Temple's bound for an excited level of H₈⁷⁺ as a bicapped trigonal antiprism

Nuclei 1–3 (charge 1) are at height z = 1.5, 1.5 from the z axis, at azimuths 0°, 120° and 240°; nuclei 4–6 (charge 1) are at height z = −1.5, 1.5 from the z axis, at azimuths 60°, 180° and 300°; nucleus 7 (charge 1) is at (0,0,3.5); nucleus 8 (charge 1) is at (0,0,−3.5). They are held fixed. An electron in ℝ³, at distances r₁, …, r₈ from them, has H = −½Δ − 1/r₁ − … − 1/r₈ in atomic units. We enclose the lowest level E that transforms like z under D₃d, about the centroid, from a trial function's mean ⟨H⟩ and variance σ².

Bounds are rounded outwards (lower ones down, upper ones up), and gaps come from the printed numbers. Each basis's ⟨H⟩ and Eckart's numerator are rounded up, and ρ and Eckart's denominator down.

The point group D₃d makes the sites within {1–6} and {7,8} equivalent. The distances, which the sums use unrounded, are
site | to 1 | to 2 | to 3 | to 4 | to 5 | to 6 | to 7 | to 8 | others' charge/distance, summed
1 | 0 | 2.60 | 2.60 | 3.35 | 4.24 | 3.35 | 2.5 | 5.22 | 2.19
7 | 2.5 | 2.5 | 2.5 | 5.22 | 5.22 | 5.22 | 0 | 7 | 1.92

All trial functions below have E's symmetry. If ρ is at most the next level of that symmetry, then ⟨(H−E)(H−ρ)⟩ ≥ 0, so E ≥ ⟨H⟩ − σ²/(ρ − ⟨H⟩) once ⟨H⟩ < ρ. Birman–Schwinger with N Sturmian shells on each of the 8 sites and a bounded tail certifies these floors under the first three such levels:
N | lowest | second | third | time
2 | −5.57 | −5.55 | −4.18 | 20 ms
4 | −3.27 | −2.98 | −2.29 | 10 ms
6 | −2.95 | −2.42 | −1.74 | 30 ms
8 | −2.90 | −2.26 | −1.68 | 70 ms
12 | −2.89 | −2.21 | −1.67 | 0.3 s
17 | −2.880 | −2.193 | −1.663 | 3.2 s
So take ρ = −2.2.

As a first trial function u, add up
e^(−0.12rᵢ²) + 10e^(−0.6rᵢ²) + 5e^(−4rᵢ²) for i = 1–3, and its negative for i = 4–6;
7e^(−0.6rᵢ²) + 3e^(−4rᵢ²) for i = 7, and its negative for i = 8.
With T = −½Δ and V = T − H, normalized u has ⟨T⟩ = 0.617, ⟨V⟩ = 3.399, ‖Tu‖² = 1.139, 2⟨Tu,Vu⟩ = 5.708 and ⟨V²⟩ = 12.720. So ⟨H⟩ is in [−2.783, −2.782] and σ² = ‖Hu‖² − ⟨H⟩² ≈ 1.139 − 5.708 + 12.720 − 7.742, from unrounded integrals, is at most 0.410, which gives E ≥ −2.783 − 0.410/0.582 ≥ −3.49.

Now give each site Gaussians with exponents 0.012×2.5ʲ, j = 0–32 for s, 0–16 for p, 0–7 for d and 2–5 for f, and keep their combinations of that symmetry; the interval integrals take 20 s. Temple uses the Ritz vector, and Lehmann's bound is Temple's maximized over the basis, which grows in j or in angular momentum, whichever gives the smaller σ². The split is the percentage of σ² within 0.1 of a site, from 0.1 to 1, and beyond 1 (uncertified).
basis | size | ⟨H⟩ | σ² ≤ | split | Temple | Lehmann | its gap/(−E)
s, j≤4 | 10 | −2.765 | 0.502 | 29/49/22 | −3.66 | −3.57 | 28%
s, j≤7 | 16 | −2.804 | 0.344 | 58/20/22 | −3.38 | −3.29 | 17%
s, j≤11 | 24 | −2.806 | 0.173 | 28/26/46 | −3.10 | −3.04 | 8.1%
sp, j≤11 | 60 | −2.8749 | 0.0490 | 80/6/14 | −2.948 | −2.941 | 2.3%
sp, j≤16 | 85 | −2.8749 | 0.0138 | 31/20/49 | −2.896 | −2.893 | 0.63%
spd, j≤16 | 117 | −2.87736 | 0.00457 | 87/3/10 | −2.8842 | −2.8839 | 0.23%
spd, j≤21 | 127 | −2.87736 | 0.000986 | 43/12/45 | −2.8789 | −2.8787 | 0.047%
spdf, j≤21 | 151 | −2.877459 | 0.000431 | 94/2/4 | −2.87810 | −2.87808 | 0.022%
spdf, j≤26 | 161 | −2.8774590 | 6.74×10⁻⁵ | 64/11/25 | −2.877559 | −2.877547 | 0.0031%
spdf, j≤32 | 173 | −2.8774590 | 2.88×10⁻⁵ | 15/27/58 | −2.877502 | −2.877491 | 0.0011%
In the last row Temple's bound is 2.88×10⁻⁵/0.677 ≈ 4.3×10⁻⁵ under ⟨H⟩, and beats the Sturmian floor −2.880.

Raising the top exponent from 2.7×10⁶ to 2.7×10⁸ divides σ² by 6.4 and lifts Temple's bound by 0.00054, while the unrounded ⟨H⟩ moves by less than 10⁻⁹. A missing cusp costs variance in proportion to (charge × ψ)² at the site. The best ψ has |ψ| = 0.23 at {1–6} and |ψ| = 0.16 at {7,8}, which, counting every site, predicts shares of 86% and 14%; within 0.1 of the sites, the row spdf, j≤21 has 86% and 14%.

Leaving out some of the 173 functions moves the two unrounded bounds as follows:
left out | ⟨H⟩ rises by | Lehmann falls by
j>11 | 5.0×10⁻⁶ | 0.053
exponents up to 0.03 | 1.4×10⁻⁸ | 1.4×10⁻⁷
p | 0.0016 | 0.013
d | 0.0013 | 0.0052
f | 9.8×10⁻⁵ | 0.00057
those on {1–6} | 0.063 | 0.078
those on {7,8} | 0.0062 | 0.0038

The second level's floor from N = 4, −2.98, is under E itself and can't serve as ρ. With ρ = −2.42 from N = 6, Temple's last gap would be 6.3×10⁻⁵ in place of 4.3×10⁻⁵. Lehmann's method with two levels under ρ = −1.67 gives E ≥ −2.877477. Its floor for the second level of this symmetry, with the second Ritz value, puts that level in [−2.187045, −2.186983], which is [0.690414, 0.690494] above E. By Eckart's inequality, at most (⟨H⟩ − E)/(ρ − E) ≤ 1.8×10⁻⁵/0.677 ≤ 2.7×10⁻⁵ of the last Ritz vector's squared norm lies outside the true state. Altogether −2.877477 ≤ E ≤ −2.877459.